Ground-state energy of a 3:2 mixture of vortices with Z = 1 and 13 in 2 dimensions

Classical vortices of the species P and Q, with charges Z = 1 and 13, fill a plane in the proportions 3:2. The pair energy is −Z_i Z_j ln r. A rigid background of charge density −1 neutralizes them, so a formula unit takes the area 29. Bound E₀, the infimum of the energy per formula unit P₃Q₂ over all periodic arrangements, with any cell.

Bounds are rounded outwards (lower ones down, upper ones up). Gaps and other differences come from the printed bounds.

Spread each charge over a disc of radius a. That can only lower the repulsions, and the smeared system's field energy is nonnegative. Undoing the self-energy and the change in the background's attraction leaves (Z²/2)(ln a − 1/4) − πZa²/4 per particle (Onsager, Lieb and Narnhofer). With one radius for all, the best area is ΣZ²/ΣZ = 341/29, so a = 1.935 and E₀ ≥ −15.36 (bounds use the unrounded a). It's better to let each cover just the background that it neutralizes, which gives Z²(½ ln a − 3/8):
species | a | bound per particle | number
P | 0.56419 | −0.6612 | 3
Q | 2.0342 | −3.3708 | 2
The sum is E₀ ≥ −8.726.

Neutral crystals can coexist as thick slabs, and their energies add. The table gives Ewald energies per particle. It has the pure crystals and the best compounds tried (overall or for this composition), whose free parameters are tuned within a range.
formula | structure type | if unmixed | change | value, at most
P | triangular | – | – | −0.66055
Q | triangular | – | – | −3.26531
P₂Q | centred honeycomb | −1.52880 | −0.0052 | −1.53400
P₂Q | double rows (b/a = 2) | −1.52880 | 0.012 | −1.51669
P₄Q | squares in squares | −1.18150 | −0.0054 | −1.18686
P₆Q | triangles in triangles | −1.03266 | −0.00063 | −1.03329
The lowest combination with the right composition is (1/2) Q + (3/2) P₂Q, with E ≤ −8.535. Here P₂Q is p6mm with a = 4.162, Q at (0, 0), P at (1/3, 2/3). This state is 0.191 above the better smearing bound. Overlaps account (from unrounded values) for 14.1% (P–Q) and 3.5% (Q–Q), and field energy for the rest.

More generally, replace each pair energy by a smooth h_ij(r) that is no larger. If the matrix of Fourier transforms ĥ_ij(k) is positive semidefinite, the sum of h over all pairs and self-pairs is a sum of squares over k, so keeping k = 0 alone gives E₀ ≥ [Σ n_i n_j ∫(h_ij − v_ij)/29 − Σ n_i h_ii(0)]/2, where n = 3, 2 and v_ij is the true pair energy. A semidefinite program takes h_ij as a Gaussian-smoothed pair energy plus a polynomial in r² times a Gaussian, and interval arithmetic verifies it. Its dual is the relaxed optimum, a set of neighbour shells (uncertified, and counted only above 0.02 neighbours) that no crystal need have. The uniform discs aren't among these functions, which is why a low degree can do worse. The table has the nearest shell of each kind of pair. Gaps are relative to ΣZ² = 341, the coupling of a formula unit.
method | P around P | Q around P | Q around Q | lower bound | gap | seconds (per Gaussian width)
one radius | – | – | – | −15.36 | 2.0% | –
own radii | – | – | – | −8.726 | 0.056% | –
degree 3 | 7.25 at 1.13 | – | – | −9.62 | 0.32% | 0.7
degree 7 | 1.27 at 1.03 | 2.97 at 2.53 | 5.36 at 3.97 | −8.733 | 0.058% | 1.4
degree 15 | 0.93 at 1.05 | 3.03 at 2.50 | 5.03 at 3.96 | −8.688 | 0.045% | 2.2
degree 25 | 1.02 at 1.05 | 2.97 at 2.50 | 5.03 at 3.96 | −8.685 | 0.044% | 3.9
So −8.685 ≤ E₀ ≤ −8.535. For comparison, Q has 6 Q around Q at 3.87; P₂Q has 3 P around P at 2.40, 3 Q around P at 2.40 and 6 Q around Q at 4.16.

Do the species mix? For one species with Z = 1 at density 1, the same method proves an energy ε of at least −0.6605588 per particle. By scaling, a fully separated state, whatever its crystals, has E ≥ Σ n Z²(ε + ¼ ln Z) ≥ −8.513, and the pure crystals above give E ≤ −8.512. The combination above is lower, so mixing saves between 0.022 and 0.173 per formula unit.